Bottom of the lowest band, from local energies, in a rhombohedral lattice with space group R3̄c

A particle in the infinite continuum has H = −∇² + V, where

V = −0.2 C₁ − 0.1 C₂
C₁ = cos(x − 2z) + cos(y + 2z) + cos(x − y + 2z)
C₂ = cos(3x − 2y − z) − cos(3x − y + z) − cos(2x − 3y − z) + cos(2x + y + z) + cos(x − 3y + z) − cos(x + 2y − z)

The coordinates are the phases bᵢ·r of the conventional cell's reciprocal basis, so ∇² = ∂x² + ∂x∂y + ∂y² + 0.25∂z², with energies in units of ħ²b₁²/2m. Reciprocal vectors G = (h, j, l) have integer entries with j + l − h divisible by 3, and |G|² = h² + hj + j² + 0.25l². Bound the least energy E₀, which is measured from V's mean.

Bounds are rounded outwards (lower ones down, upper ones up). Percentages come from the printed numbers.

Term by term V ≥ −(0.2×3 + 0.1×6) = −1.2, and subdividing the cell proves V ≥ v = −0.601. To improve on E₀ ≥ −0.601, write H = (∇ + ∇S)†·(∇ + ∇S) + ε, with S real and periodic. Here ε = V + ∇²S − |∇S|² is the local energy of exp(−S). The first term is nonnegative and annihilates exp(−S), so min ε ≤ E₀ ≤ max ε (Barta).

Build S from C₁ and C₂. Each symmetrized wave C below has −∇²C = tC, so its coefficient in ∇Cᵢ·∇Cⱼ is that in CᵢCⱼ times (tᵢ + tⱼ − t)/2.

wave | t | size at most
C₁ | 2 | 3
C₂ | 7.25 | 6
C₃ = cos(2x − y) + cos(x − 2y) + cos(x + y) | 3 | 3
C₄ = cos(x + 4z) + cos(y − 4z) + cos(x − y − 4z) | 5 | 3
C₅ = [sin(2x − y) − sin(x − 2y) − sin(x + y)] sin 3z | 5.25 | 3
C₆ = cos(3x − 2y + 2z) + cos(3x − y − 2z) + cos(2x − 3y + 2z) + cos(2x + y − 2z) + cos(x − 3y − 2z) + cos(x + 2y + 2z) | 8 | 6
C₇ = cos(2x − 4z) + cos(2y + 4z) + cos(2x − 2y + 4z) | 8 | 3
C₈ = cos(4x − 2y) + cos(2x − 4y) + cos(2x + 2y) | 12 | 3
C₉ = cos(4x − 3y + z) − cos(4x − y − z) − cos(3x − 4y + z) + cos(3x + y − z) + cos(x − 4y − z) − cos(x + 3y + z) | 13.25 | 6
C₁₀ = [sin(4x − 2y) − sin(2x − 4y) − sin(2x + 2y)] sin 3z | 14.25 | 3
C₁₁ = cos(4x − 2z) + cos(4y + 2z) + cos(4x − 4y + 2z) | 17 | 3
C₁₂ = cos(5x − 4y) + cos(5x − y) + cos(4x − 5y) + cos(4x + y) + cos(x − 5y) + cos(x + 4y) | 21 | 6
C₁₃ = cos(5x + 2z) + cos(5y − 2z) + cos(5x − 5y − 2z) | 26 | 3
C₁₄ = cos(6x − 3y) + cos(3x − 6y) + cos(3x + 3y) | 27 | 3
C₁₅ = cos(6x − 4y − 2z) + cos(6x − 2y + 2z) + cos(4x − 6y − 2z) + cos(4x + 2y + 2z) + cos(2x − 6y + 2z) + cos(2x + 4y − 2z) | 29 | 6

C₁² = 3/2 + C₃ + C₄ + (1/2) C₇, so |∇C₁|² = 3 + (1/2) C₃ − (1/2) C₄ − C₇
C₁C₂ = C₅ − (1/2) C₂ + (1/2) C₉ + C₁₀, so ∇C₁·∇C₂ = 2 C₅ − (1/2) C₂ − C₉ − (5/2) C₁₀
C₂² = 3 − C₁ − C₃ + C₆ − C₈ − C₁₁ + C₁₂ − C₁₃ − C₁₄ + (1/2) C₁₅, so |∇C₂|² = 87/4 − (25/4) C₁ − (23/4) C₃ + (13/4) C₆ − (5/4) C₈ + (5/4) C₁₁ − (13/4) C₁₂ + (23/4) C₁₃ + (25/4) C₁₄ − (29/8) C₁₅

For S = s₁C₁ + s₂C₂, ε has mean −3 s₁² − 21.75 s₂², and its terms include C₁ times −0.2 − 2 s₁ + 6.25 s₂² and C₂ times −0.1 − 7.25 s₂ + s₁s₂.

The coefficients −0.1 and −2/145 would make ∇²S cancel V. Tuned for a term-by-term estimate, S = −0.099 C₁ − 0.014 C₂ gives
ε = −0.033666 − 0.000775 C₁ + 0.002886 C₂ − 0.0037735 C₃ + 0.0049005 C₄ − 0.005544 C₅ − 0.000637 C₆ + 0.009801 C₇ + 0.000245 C₈ + 0.002772 C₉ + 0.00693 C₁₀ − 0.000245 C₁₁ + 0.000637 C₁₂ − 0.001127 C₁₃ − 0.001225 C₁₄ + 0.0007105 C₁₅.
The waves add up to at most 0.14956 in size, so E₀ ≥ −0.1833.

Tuned for the true minimum, S = −0.093 C₁ − 0.013 C₂ gives
ε = −0.02962275 − 0.01294375 C₁ − 0.004541 C₂ − 0.00335275 C₃ + 0.0043245 C₄ − 0.004836 C₅ − 0.00054925 C₆ + 0.008649 C₇ + 0.00021125 C₈ + 0.002418 C₉ + 0.006045 C₁₀ − 0.00021125 C₁₁ + 0.00054925 C₁₂ − 0.00097175 C₁₃ − 0.00105625 C₁₄ + 0.000612625 C₁₅.
Subdivision proves −0.0836 ≤ ε ≤ 0.043 everywhere.

Since min ε is concave in S, it can be maximized numerically, and then proved by subdivision. The listed waves join S in order of their terms' sizes in the last ε above. The shortfall is measured from the upper end of −0.0335194 ≤ E₀ ≤ −0.0335193, which Ritz's method and a Schur complement give in 504 fully symmetric functions (the ground state is positive, so it has that symmetry).

waves in S | rounded coefficients of C₁, C₂ | E₀ ≥ | relative shortfall | time
C₁ and C₂ | −0.094, −0.013 | −0.0836 | 149% | 0.1 s
+ C₇, C₁₀ | −0.098, −0.014 | −0.0505 | 51% | 0.6 s
+ C₄, C₅, C₉ | −0.099, −0.013 | −0.0479 | 43% | 2.5 s
+ C₃, C₆, C₈, C₁₁, C₁₂, C₁₃, C₁₄, C₁₅ | −0.099, −0.014 | −0.0354 | 5.6% | 0.9 s
+ 15 more from the previous row's ε | −0.099, −0.014 | −0.03375 | 0.69% | 1.7 s

Second-order perturbation theory gives −0.2²×(3/2)/2 − 0.1²×3/7.25 ≈ −0.034138, which is provably too low, by about 1.8% of |E₀|.

Scale V by λ, and compare the first row's bound and relative shortfall with those of the Schur complement on the 7 functions of least t, which lowers λV among the rest to a floor proved afresh for each λ. Barta's bounds use the unrounded coefficients.

λ | E₀ at most | floor of λV | rounded coefficients in S | Barta | Schur
1 | −0.0335193 | −0.601 | −0.094, −0.013 | −0.0836 (149%) | −0.0335217 (0.0072%)
4 | −0.4873 | −2.41 | −0.27, −0.044 | −0.888 (82%) | −0.4893 (0.41%)
16 | −4.78 | −9.61 | −0.64, −0.10 | −5.94 (24%) | −5.28 (10%)

The Schur bound is the higher at each of these depths.